Ground-state bootstrap of a soft mode with three components

On the whole of ℝ³, with ħ = 1, H = ½(p_x² + p_y² + p_z²) + V and
  V = 0.25(x² + y² + z²) + 0.1(x² + y² + z²)² + (x²y² + x²z² + y²z²) − 0.5(xy + yz + xz) − 2xy.
Bound the ground energy E₀ on both sides.

Bounds, including derived ones, are rounded outwards (lower ones down, upper ones up). Widths and growth factors come from the printed numbers, and keep two significant digits.

Expanded, V = 0.1x⁴ + 1.2x²y² + 1.2x²z² + 0.1y⁴ + 1.2y²z² + 0.1z⁴ + 0.25x² − 2.5xy − 0.5xz + 0.25y² − 0.5yz + 0.25z². The ground state is invariant under (x, y, z) → (−x, −y, −z) and (x, y) → (y, x). The partial derivatives of V are
  V_x = 0.4x³ + 2.4xy² + 2.4xz² + 0.5x − 2.5y − 0.5z
  V_y = 2.4x²y + 0.4y³ + 2.4yz² − 2.5x + 0.5y − 0.5z
  V_z = 2.4x²z + 2.4y²z + 0.4z³ − 0.5x − 0.5y + 0.5z
Stationarity, ⟨[H, O]⟩ = 0, gives
  O = xp_x: ⟨p_x²⟩ = 0.4⟨x⁴⟩ + 2.4⟨x²y²⟩ + 2.4⟨x²z²⟩ + 0.5⟨x²⟩ − 2.5⟨xy⟩ − 0.5⟨xz⟩
  O = zp_z: ⟨p_z²⟩ = 2.4⟨x²z²⟩ + 2.4⟨y²z²⟩ + 0.4⟨z⁴⟩ − 0.5⟨xz⟩ − 0.5⟨yz⟩ + 0.5⟨z²⟩
  O = xp_z − zp_x: 2⟨x³z⟩ − 2⟨xz³⟩ − 0.5⟨x²⟩ − 0.5⟨xy⟩ + 2.5⟨yz⟩ + 0.5⟨z²⟩ = 0
  O = yp_z − zp_y: 2⟨y³z⟩ − 2⟨yz³⟩ − 0.5⟨xy⟩ + 2.5⟨xz⟩ − 0.5⟨y²⟩ + 0.5⟨z²⟩ = 0
So E₀ = ⟨ε⟩, with ε = 0.3x⁴ + 3.6x²y² + 3.6x²z² + 0.3y⁴ + 3.6y²z² + 0.3z⁴ + 0.5x² − 5xy − xz + 0.5y² − yz + 0.5z².

Every state has ⟨O†O⟩ ≥ 0, and the ground state also has ⟨O†[H, O]⟩ ≥ 0, as O cannot lower its energy. For O = ∂_x + W, with a polynomial W, these are ⟨P⟩ ≥ 0 and ⟨N⟩ ≥ 0, where
  P = xV_x + W² − W_x, N = ½V_xx − 2WV_x + 0.5|∇W|², and likewise in the other variables.

From below:
  O = ∂_x + x − 0.6y − 0.1z: P₁ = 0.4x⁴ + 2.4x²y² + 2.4x²z² + 1.5x² − 3.7xy − 0.7xz + 0.36y² + 0.12yz + 0.01z² − 1
  O = ∂_y − 0.6x + y − 0.1z: P₂ = 2.4x²y² + 0.4y⁴ + 2.4y²z² + 0.36x² − 3.7xy + 0.12xz + 1.5y² − 0.7yz + 0.01z² − 1
  O = ∂_z − 0.1x − 0.1y + 1.3z: P₃ = 2.4x²z² + 2.4y²z² + 0.4z⁴ + 0.01x² + 0.02xy − 0.76xz + 0.01y² − 0.76yz + 2.19z² − 1.3
  ε − 0.5P₁ − 0.5P₂ − 0.5P₃ = 0.1x⁴ + 1.2x²y² + 1.2x²z² + 0.1y⁴ + 1.2y²z² + 0.1z⁴ − 0.435x² − 1.31xy − 0.33xz − 0.435y² − 0.33yz − 0.605z² + 1.65
This equals 0.64 + vᵀGv, where the positive pivots of G's Gaussian elimination show that it is a sum of squares:
  v = (z², yz, y², xz, xy, x², 1), G = [0.1, 0, 0.07, 0, 0.2, 0.07, −0.3025; 0, 1.06, 0, −0.2, −0.1, 0.1, −0.165; 0.07, 0, 0.1, 0.1, 0, 0.08, −0.2175; 0, −0.2, 0.1, 1.06, −0.1, 0, −0.165; 0.2, −0.1, 0, −0.1, 1.04, 0, −0.655; 0.07, 0.1, 0.08, 0, 0, 0.1, −0.2175; −0.3025, −0.165, −0.2175, −0.165, −0.655, −0.2175, 1.01], pivots ≈ 0.10, 1.1, 0.051, 0.83, 0.22, 0.014, 0.016
Hence E₀ ≥ 0.64.

From above:
  O = ∂_x + 2.4x − 0.4y − 0.2z: N₄ = −1.92x⁴ + 0.32x³y + 0.16x³z − 11.52x²y² − 11.52x²z² + 1.92xy³ + 0.96xy²z + 1.92xyz² + 0.96xz³ − 1.8x² + 12.4xy + 2.6xz − 0.8y² − 1.4yz + z² + 3.23
  O = ∂_y − 0.4x + 2.4y − 0.2z: N₅ = 1.92x³y − 11.52x²y² + 0.96x²yz + 0.32xy³ + 1.92xyz² − 1.92y⁴ + 0.16y³z − 11.52y²z² + 0.96yz³ − 0.8x² + 12.4xy − 1.4xz − 1.8y² + 2.6yz + z² + 3.23
  O = ∂_z − 0.2x − 0.2y + 2.5z: N₆ = 0.96x³z + 0.96x²yz − 12x²z² + 0.96xy²z + 0.16xz³ + 0.96y³z − 12y²z² + 0.16yz³ − 2z⁴ + x² − 0.4xy + 2.7xz + y² + 2.7yz − 1.9z² + 3.415
  −ε − 0.21N₄ − 0.21N₅ − 0.23N₆ = 0.1032x⁴ − 0.4704x³y − 0.2544x³z + 1.2384x²y² − 0.4224x²yz + 1.5792x²z² − 0.4704xy³ − 0.4224xy²z − 0.8064xyz² − 0.2384xz³ + 0.1032y⁴ − 0.2544y³z + 1.5792y²z² − 0.2384yz³ + 0.16z⁴ − 0.184x² − 0.116xy + 0.127xz − 0.184y² + 0.127yz − 0.483z² − 2.14205
This equals −2.6 + vᵀGv:
  v = (z², yz, y², xz, xy, x², 1), G = [0.16, −0.1192, 0.0544, −0.1192, 0.082, 0.0544, −0.2415; −0.1192, 1.4704, −0.1272, −0.4852, −0.308, 0.097, 0.0635; 0.0544, −0.1272, 0.1032, 0.0968, −0.2352, 0.0769, −0.092; −0.1192, −0.4852, 0.0968, 1.4704, −0.3082, −0.1272, 0.0635; 0.082, −0.308, −0.2352, −0.3082, 1.0846, −0.2352, −0.058; 0.0544, 0.097, 0.0769, −0.1272, −0.2352, 0.1032, −0.092; −0.2415, 0.0635, −0.092, 0.0635, −0.058, −0.092, 0.45795], pivots ≈ 0.16, 1.4, 0.079, 1.0, 0.019, 9.8×10⁻⁴, 0.046
Hence E₀ ≤ 2.6.

Give weight 1 to x, y and z and weight 2 to each momentum. Both conditions, for all O up to a total weight, and stationarity, for products of two such O, form a semidefinite program in the moments. Its least and greatest ⟨H⟩ bound E₀, and its duals are checked exactly. The width between the bounds is relative to the zero-point energy, E₀ − min V ≈ 2.40.

constraints | free moments | lower | upper | width | seconds
⟨V⟩ with position moments only | 13 | −0.8051 | none | — | 0.02
weight 2, without ⟨O†[H, O]⟩ ≥ 0 | 12 | 0.69 | none | — | 0.03
weight 2 (13 operators) | 12 | 0.69 | 2.41 | 0.72 | 0.05
weight 3 (32 operators) | 32 | 1.579 | 1.78 | 0.084 | 0.1
weight 4 (71 operators) | 65 | 1.59966 | 1.626 | 0.011 | 1
weight 5 (140 operators) | 129 | 1.5999482 | 1.60012 | 7.2×10⁻⁵ | 8
weight 6 (259 operators) | 225 | 1.59995076 | 1.5999521 | 5.6×10⁻⁷ | 90

Trial states give E₀ ≤ 1.854 (Hartree product) and E₀ ≤ 1.59995082 (24 oscillator states a variable). The bootstrap's upper bound passes the first at weight 3.

With constraints left out at weight 4, each bound's distance from the opposite end of the best interval, [1.59995076, 1.59995082], grows by the factor in brackets:

restriction | lower | upper
momenta appear in no product | 1.571 (×100) | 2.19 (×23)
no product of two momenta | 1.5977 (×7.7) | 1.640 (×1.5)
no O above weight 2 mixes variables | 1.04 (×1900) | 2.33 (×28)
⟨O†[H, O]⟩ ≥ 0 only to weight 3, stationarity kept | 1.579 (×72) | 1.78 (×6.9)
no O of weight 4 acts on x or y | 1.582 (×62) | 1.78 (×6.9)

The same constraints bound other means. The further columns are uncertified.

mean of | certified at weight 4 | a loose optimum at weight 2, without ⟨O†[H, O]⟩ ≥ 0 | Hartree product state
x² | [0.456, 0.477] | 0.89 | 0.43
z² | [0.3177, 0.3200] | 0.42 | 0.31
xy | [0.213, 0.233] | 0.58 | 0.13
yz | [0.0578, 0.0656] | 0.14 | 0.044
x⁴ | [0.570, 0.607] | 1.45 | 0.50
p_x² | [0.745, 0.768] | 0.49 | 0.83

The covariance of x and y is in [0.213, 0.233], so they are correlated. O = x + y + 0.33z − 0.03x³ − 0.13x²y − 0.07x²z − 0.13xy² − 0.03y³ − 0.07y²z has zero mean, ⟨O[H, O]⟩ ≤ 0.7779 and ⟨O²⟩ ≥ 1.1083, so E₁ − E₀ ≤ 0.702 (diagonalization gives 0.665). The harmonic approximation min V + ½Σω, with min V ≈ −0.805 and ω ≈ 1.50, 1.89, 2.15, gives 1.965, which is provably too high.